Casimir bounds for a Heisenberg magnet on the infinite square lattice with a triangle on each bond

Site i has spin sᵢ and spin vector Sᵢ (ħ = 1), for which its name also stands. Letters name the sites of a cell, subscripts give the cell's coordinates, and H is the sum of h over all translations. Enclose the ground-state energy per cell, e₀, for
  (a) h = 2a₀₀·a₁₀ + 2a₀₀·a₀₁ + 5a₀₀·b₀₀ + 5a₁₀·b₀₀ + 5a₀₀·c₀₀ + 5a₀₁·c₀₀, with spin 3/2 on site a; 2 on sites b and c
  (b) h = −a₀₀·a₁₀ − a₀₀·a₀₁ + 2a₀₀·b₀₀ + 2a₁₀·b₀₀ + 2a₀₀·c₀₀ + 2a₀₁·c₀₀, with spin 1/2 on site a; 3/2 on sites b and c
  (c) h = a₀₀·a₁₀ + a₀₀·a₀₁ + a₀₀·b₀₀ + a₁₀·b₀₀ + a₀₀·c₀₀ + a₀₁·c₀₀, with spin 1/2 on site a; 5/2 on sites b and c

Bounds are rounded outwards (lower ones down, upper ones up). Percentages come from the rounded numbers as printed.

(a) Giving each term its own lowest eigenvalue, e₀ ≥ −105. Larger blocks can do better, and the addition of angular momenta solves some of them. Translates of a term count as the same term.

If the spins of two groups of sites add up to p ≥ q, the scalar product of their spin vectors is at least −q(p + 1). Allowing stars (a site with some of its neighbours), write h as the sum of the left sides in
  4a₁₁·(c₁₀ + b₀₁ + b₁₁ + c₁₁) ≥ −4·(3/2)·9 = −54
  a₁₁·(a₁₀ + c₁₀ + a₀₁ + b₀₁ + b₁₁ + c₁₁ + a₂₁ + a₁₂) ≥ −(3/2)·15 = −45/2
The shared terms add up: 4 + 1 = 5 for a₀₁·c₀₀, a₁₀·b₀₀, a₀₀·b₀₀, a₀₀·c₀₀; 1·2 = 2 for a₀₀·a₀₁, a₀₀·a₁₀. So e₀ ≥ −153/2 = −76.5.

Over all pairs of a group with total spin S, Σ Sᵢ·Sⱼ = [S(S+1) − Σ sᵢ(sᵢ+1)]/2. Allowing fully connected groups, write h as the sum of the left sides in
  3a₁₁·(c₁₀ + b₀₁ + b₁₁ + c₁₁) ≥ −3·(3/2)·9 = −81/2
  2[a₀₀·b₀₀ + a₀₀·a₁₀ + b₀₀·a₁₀] ≥ 2(0 − 2·(15/4) − 6)/2 = −27/2
  2[a₀₀·c₀₀ + a₀₀·a₀₁ + c₀₀·a₀₁] ≥ −27/2
Here 3 + 2 = 5 for a₀₁·c₀₀, a₁₀·b₀₀, a₀₀·b₀₀, a₀₀·c₀₀. So e₀ ≥ −135/2 = −67.5. Allowing bipartite blocks (two groups with every bond between them) gains nothing.

For an upper bound, take the state, repeated under the translations (x, y) with x + y even, with
  c₂₀ + b₁₁ + c₂₁ (spin 6) and a₂₁ coupled to spin 9/2 up, with scalar product −21/2 and ⟨c₂₀ᶻ⟩ = ⟨b₁₁ᶻ⟩ = ⟨c₂₁ᶻ⟩ = 21/11, ⟨a₂₁ᶻ⟩ = −27/22
  a₀₀ᶻ = −3/2, b₁₀ᶻ = 2
In a group of sites at its largest spin p, Sᵢ acts as sᵢ/p times the group's spin, and an inner bond gives sᵢsⱼ. The moments follow from a rule: if spins p and q are coupled to total spin S with Sᶻ = S, the first has the mean z component [S(S+1) + p(p+1) − q(q+1)]/(2S + 2). A bond between separate factors of the state gives ⟨Sᵢᶻ⟩⟨Sⱼᶻ⟩. Two cells give e₀ ≤ [2·(−3/2)·(−27/22) + 2·(−3/2)·(−27/22) + 5·(−3/2)·(21/11) + 5·(−7/2) + 5·(−3/2)·(21/11) + 5·(−7/2) + 2·(−27/22)·(−3/2) + 2·(−27/22)·(−3/2) + 5·(−27/22)·2 + 5·2·(−3/2) + 5·(−7/2) + 5·(21/11)·(−3/2)]/2 = −54.

Hence −67.5 ≤ e₀ ≤ −54, a gap of 25% of the trial energy's depth below the spectrum's mean (at 0).

(b) Term by term, e₀ ≥ −21/2.

Allowing stars, write h as the sum of the left sides in
  −a₀₀·a₁₀ ≥ −1/4
  −a₀₀·a₀₁ ≥ −1/4
  2a₁₁·(c₁₀ + b₀₁ + b₁₁ + c₁₁) ≥ −2·(1/2)·7 = −7
So e₀ ≥ −15/2 = −7.5. Allowing fully connected groups gains nothing. Allowing bipartite blocks gains nothing.

For an upper bound, take the state, repeated under the translations (x, y) with y even, with
  c₂₁ + b₁₂ + c₂₂ (spin 9/2) and a₂₂ coupled to spin 4 up, with scalar product −11/4 and ⟨c₂₁ᶻ⟩ = ⟨b₁₂ᶻ⟩ = ⟨c₂₂ᶻ⟩ = 22/15, ⟨a₂₂ᶻ⟩ = −2/5
  a₀₁ᶻ = −1/2, b₀₁ᶻ = 3/2
Two cells give e₀ ≤ [−(−2/5)·(−2/5) − (−2/5)·(−1/2) + 2·(−2/5)·(22/15) + 2·(−11/12) + 2·(−11/12) + 2·(22/15)·(−1/2) − (−1/2)·(−1/2) − (−1/2)·(−2/5) + 2·(−1/2)·(3/2) + 2·(3/2)·(−1/2) + 2·(−1/2)·(22/15) + 2·(−11/12)]/2 = −161/24 ≤ −6.7083.

Hence −7.5 ≤ e₀ ≤ −6.7083, a gap of 12% of the trial energy's depth below the spectrum's mean (at 0).

(c) Term by term, e₀ ≥ −17/2.

Allowing stars, write h as the sum of the left sides in
  (1/2)a₁₁·(c₁₀ + b₀₁ + b₁₁ + c₁₁) ≥ −(1/2)·(1/2)·11 = −11/4
  (1/2)a₁₁·(a₁₀ + c₁₀ + a₀₁ + b₀₁ + b₁₁ + c₁₁ + a₂₁ + a₁₂) ≥ −(1/2)·(1/2)·13 = −13/4
Here 1/2 + 1/2 = 1 for a₀₁·c₀₀, a₁₀·b₀₀, a₀₀·b₀₀, a₀₀·c₀₀; (1/2)·2 = 1 for a₀₀·a₀₁, a₀₀·a₁₀. So e₀ ≥ −6. Allowing fully connected groups gains nothing. Allowing bipartite blocks gains nothing.

For an upper bound, take the state, repeated under the translations (x, y) with x + y even, with
  a₁₂ and c₁₁ + b₁₂ + c₁₂ (spin 15/2) coupled to spin 7 down, with scalar product −17/4 and ⟨c₁₁ᶻ⟩ = ⟨b₁₂ᶻ⟩ = ⟨c₁₂ᶻ⟩ = −119/48, ⟨a₁₂ᶻ⟩ = 7/16
  a₀₀ᶻ = 1/2, b₁₁ᶻ = −5/2
Two cells give e₀ ≤ [(1/2)·(7/16) + (1/2)·(7/16) + (1/2)·(−5/2) + (−5/2)·(7/16) + (1/2)·(−119/48) − 17/12 + (7/16)·(1/2) + (7/16)·(1/2) − 17/12 + (−119/48)·(1/2) − 17/12 + (−119/48)·(1/2)]/2 = −151/32 ≤ −4.7187.

Hence −6 ≤ e₀ ≤ −4.7187, a gap of 27% of the trial energy's depth below the spectrum's mean (at 0).